A ground-state mean from energy bounds: the Ising model in a tilted field on an infinite stub chain

Each site has a spin ½ with Pauli matrices X, Y, Z, and a string is a product of these. H is the sum of h over all shifts of the site numbers by multiples of 3. Its ground-state energy is e₀ for each copy of h. Enclose ⟨O⟩ in any ground state that those shifts leave unchanged, for
  (a) h = −3Z₁Z₂ − Z₁Z₃ − 3Z₃Z₄ − X₁ − 5X₂ − 5X₃ − Z₁ − Z₂ − Z₃
    O = X₁ + X₂ + X₃
  (b) h = −2Z₁Z₂ − 2Z₁Z₃ − 2Z₃Z₄ − 5X₁ − 5X₂ − 5X₃ − 2Z₁ − 2Z₂ − 2Z₃
    O = Z₁ + Z₂ + Z₃
  (c) h = −Z₁Z₂ − Z₁Z₃ − Z₃Z₄ − X₁ − X₂ − X₃ − 2Z₁ − 2Z₂ − 2Z₃
    O = X₁ + X₂ + X₃

Bounds are rounded outwards (lower ones down, upper ones up). Percentages come from the rounded numbers as printed.

(a) For an upper bound, take these blocks side by side (unnormalized, with Z = 1 on ↑), repeated every three sites:
  7|↑⟩ + |↓⟩ on site 1, with ⟨X₁⟩ = 7/25, ⟨Z₁⟩ = 24/25
  2|↑⟩ + |↓⟩ on site 2, with ⟨X₂⟩ = 4/5, ⟨Z₂⟩ = 3/5
  5|↑⟩ + 2|↓⟩ on site 3, with ⟨X₃⟩ = 20/29, ⟨Z₃⟩ = 21/29
A term's mean is the product of its parts' means in the blocks. This gives ⟨h⟩ = −3·(24/25)·(3/5) − (24/25)·(21/29) − 3·(21/29)·(24/25) − 7/25 − 5·(4/5) − 5·(20/29) − 24/25 − 3/5 − 21/29 ≤ −14.5211.

From here on, consider only states that H's shifts leave unchanged, so that a string and its shifts have the same mean. If K = h + λO has ⟨K⟩ ≥ L in every such state, then in a ground state λ⟨O⟩ is at least L minus the trial energy.

For λ = 1, K = −3Z₁Z₂ − Z₁Z₃ − 3Z₃Z₄ − 4X₂ − 4X₃ − Z₁ − Z₂ − Z₃. On any set of mutually anticommuting strings P, Σ⟨P⟩² ≤ 1, because the operator Σ⟨P⟩P has the mean Σ⟨P⟩² and squares to that same number. These inequalities can be added with weights. The weighted sets
  2 × {Z₁}
  3 × {X₂, Z₂}
  9 × {Z₁Z₂, X₂}
  3 × {X₃, Z₃}
  3 × {Z₁Z₃, X₃}
  8 × {Z₃Z₄, X₃}
add up to 9⟨Z₁Z₂⟩² + 3⟨Z₁Z₃⟩² + 8⟨Z₃Z₄⟩² + 12⟨X₂⟩² + 14⟨X₃⟩² + 2⟨Z₁⟩² + 3⟨Z₂⟩² + 3⟨Z₃⟩² ≤ 28. By Cauchy–Schwarz, with each squared coupling divided by its coefficient in that sum,
  ⟨K⟩² ≤ 28·(9/9 + 1/3 + 9/8 + 16/12 + 16/14 + 1/2 + 1/3 + 1/3) = 1025/6,
so ⟨O⟩ ≥ (−√(1025/6) + 14.5211) ≥ 1.450.

For λ = −3, K = −3Z₁Z₂ − Z₁Z₃ − 3Z₃Z₄ − 4X₁ − 8X₂ − 8X₃ − Z₁ − Z₂ − Z₃. The weighted sets
  1 × {X₁, Z₁}
  1 × {X₂, Z₂}
  3 × {Z₁Z₂, X₂}
  1 × {X₃, Z₃}
  1 × {Z₁Z₃, X₁}
  3 × {Z₃Z₄, X₃}
add up to 3⟨Z₁Z₂⟩² + ⟨Z₁Z₃⟩² + 3⟨Z₃Z₄⟩² + 2⟨X₁⟩² + 4⟨X₂⟩² + 4⟨X₃⟩² + ⟨Z₁⟩² + ⟨Z₂⟩² + ⟨Z₃⟩² ≤ 10. By Cauchy–Schwarz,
  ⟨K⟩² ≤ 10·(9/3 + 1 + 9/3 + 16/2 + 64/4 + 64/4 + 1 + 1 + 1) = 500,
so ⟨O⟩ ≤ (√500 − 14.5211)/3 ≤ 2.614.

Hence 1.450 ≤ ⟨O⟩ ≤ 2.614, which is 19% of [−3, 3]. Numerically (uncertified, on a ring of 12 sites) ⟨O⟩ ≈ 1.732.

(b) For an upper bound, take these blocks side by side, repeated every three sites:
  5|↑↑⟩ + 2|↑↓⟩ + 2|↓↑⟩ + |↓↓⟩ on sites 1 and 3, with ⟨X₁⟩ = ⟨Z₁⟩ = ⟨X₃⟩ = ⟨Z₃⟩ = 12/17, ⟨Z₁Z₃⟩ = 9/17
  2|↑⟩ + |↓⟩ on site 2, with ⟨X₂⟩ = 4/5, ⟨Z₂⟩ = 3/5
This gives ⟨h⟩ = −2·(12/17)·(3/5) − 2·(9/17) − 2·(12/17)·(12/17) − 5·(12/17) − 5·(4/5) − 5·(12/17) − 2·(12/17) − 2·(3/5) − 2·(12/17) ≤ −17.9847.

For λ = 2, K = −2Z₁Z₂ − 2Z₁Z₃ − 2Z₃Z₄ − 5X₁ − 5X₂ − 5X₃. The weighted sets
  1 × {Z₁Z₂, X₂}
  1 × {Z₁Z₃, X₁}
  1 × {Z₃Z₄, X₃}
add up to ⟨Z₁Z₂⟩² + ⟨Z₁Z₃⟩² + ⟨Z₃Z₄⟩² + ⟨X₁⟩² + ⟨X₂⟩² + ⟨X₃⟩² ≤ 3. By Cauchy–Schwarz,
  ⟨K⟩² ≤ 3·(4 + 4 + 4 + 25 + 25 + 25) = 261,
so ⟨O⟩ ≥ (−√261 + 17.9847)/2 ≥ 0.914.

For λ = −4, K = −2Z₁Z₂ − 2Z₁Z₃ − 2Z₃Z₄ − 5X₁ − 5X₂ − 5X₃ − 6Z₁ − 6Z₂ − 6Z₃. The weighted sets
  3 × {X₁, Z₁}
  3 × {X₂, Z₂}
  1 × {Z₁Z₂, X₂}
  3 × {X₃, Z₃}
  1 × {Z₁Z₃, X₁}
  1 × {Z₃Z₄, X₃}
add up to ⟨Z₁Z₂⟩² + ⟨Z₁Z₃⟩² + ⟨Z₃Z₄⟩² + 4⟨X₁⟩² + 4⟨X₂⟩² + 4⟨X₃⟩² + 3⟨Z₁⟩² + 3⟨Z₂⟩² + 3⟨Z₃⟩² ≤ 12. By Cauchy–Schwarz,
  ⟨K⟩² ≤ 12·(4 + 4 + 4 + 25/4 + 25/4 + 25/4 + 36/3 + 36/3 + 36/3) = 801,
so ⟨O⟩ ≤ (√801 − 17.9847)/4 ≤ 2.580.

Hence 0.914 ≤ ⟨O⟩ ≤ 2.580, which is 28% of [−3, 3]. Numerically ⟨O⟩ ≈ 1.968.

(c) For an upper bound, take these blocks side by side, repeated every three sites:
  7|↑↑⟩ + |↑↓⟩ + |↓↑⟩ on sites 1 and 3, with ⟨X₁⟩ = ⟨X₃⟩ = 14/51, ⟨Z₁⟩ = ⟨Z₃⟩ = 49/51, ⟨Z₁Z₃⟩ = 47/51
  6|↑⟩ + |↓⟩ on site 2, with ⟨X₂⟩ = 12/37, ⟨Z₂⟩ = 35/37
This gives ⟨h⟩ = −(49/51)·(35/37) − 47/51 − (49/51)·(49/51) − 14/51 − 12/37 − 14/51 − 2·(49/51) − 2·(35/37) − 2·(49/51) ≤ −9.3618.

For λ = 1/2, K = −Z₁Z₂ − Z₁Z₃ − Z₃Z₄ − (1/2)X₁ − (1/2)X₂ − (1/2)X₃ − 2Z₁ − 2Z₂ − 2Z₃. The weighted sets
  2 × {X₁, Z₁}
  2 × {X₂, Z₂}
  1 × {Z₁Z₂, X₂}
  2 × {X₃, Z₃}
  1 × {Z₁Z₃, X₁}
  1 × {Z₃Z₄, X₃}
add up to ⟨Z₁Z₂⟩² + ⟨Z₁Z₃⟩² + ⟨Z₃Z₄⟩² + 3⟨X₁⟩² + 3⟨X₂⟩² + 3⟨X₃⟩² + 2⟨Z₁⟩² + 2⟨Z₂⟩² + 2⟨Z₃⟩² ≤ 9. By Cauchy–Schwarz,
  ⟨K⟩² ≤ 9·(1 + 1 + 1 + (1/4)/3 + (1/4)/3 + (1/4)/3 + 4/2 + 4/2 + 4/2) = 333/4,
so ⟨O⟩ ≥ (−√(333/4) + 9.3618)/(1/2) ≥ 0.475.

For λ = −1/2, K = −Z₁Z₂ − Z₁Z₃ − Z₃Z₄ − (3/2)X₁ − (3/2)X₂ − (3/2)X₃ − 2Z₁ − 2Z₂ − 2Z₃. The weighted sets
  2 × {X₁, Z₁}
  2 × {X₂, Z₂}
  1 × {Z₁Z₂, X₂}
  2 × {X₃, Z₃}
  1 × {Z₁Z₃, X₁}
  1 × {Z₃Z₄, X₃}
add up to ⟨Z₁Z₂⟩² + ⟨Z₁Z₃⟩² + ⟨Z₃Z₄⟩² + 3⟨X₁⟩² + 3⟨X₂⟩² + 3⟨X₃⟩² + 2⟨Z₁⟩² + 2⟨Z₂⟩² + 2⟨Z₃⟩² ≤ 9. By Cauchy–Schwarz,
  ⟨K⟩² ≤ 9·(1 + 1 + 1 + (9/4)/3 + (9/4)/3 + (9/4)/3 + 4/2 + 4/2 + 4/2) = 405/4,
so ⟨O⟩ ≤ (√(405/4) − 9.3618)/(1/2) ≤ 1.402.

Hence 0.475 ≤ ⟨O⟩ ≤ 1.402, which is 15% of [−3, 3]. Numerically ⟨O⟩ ≈ 0.766.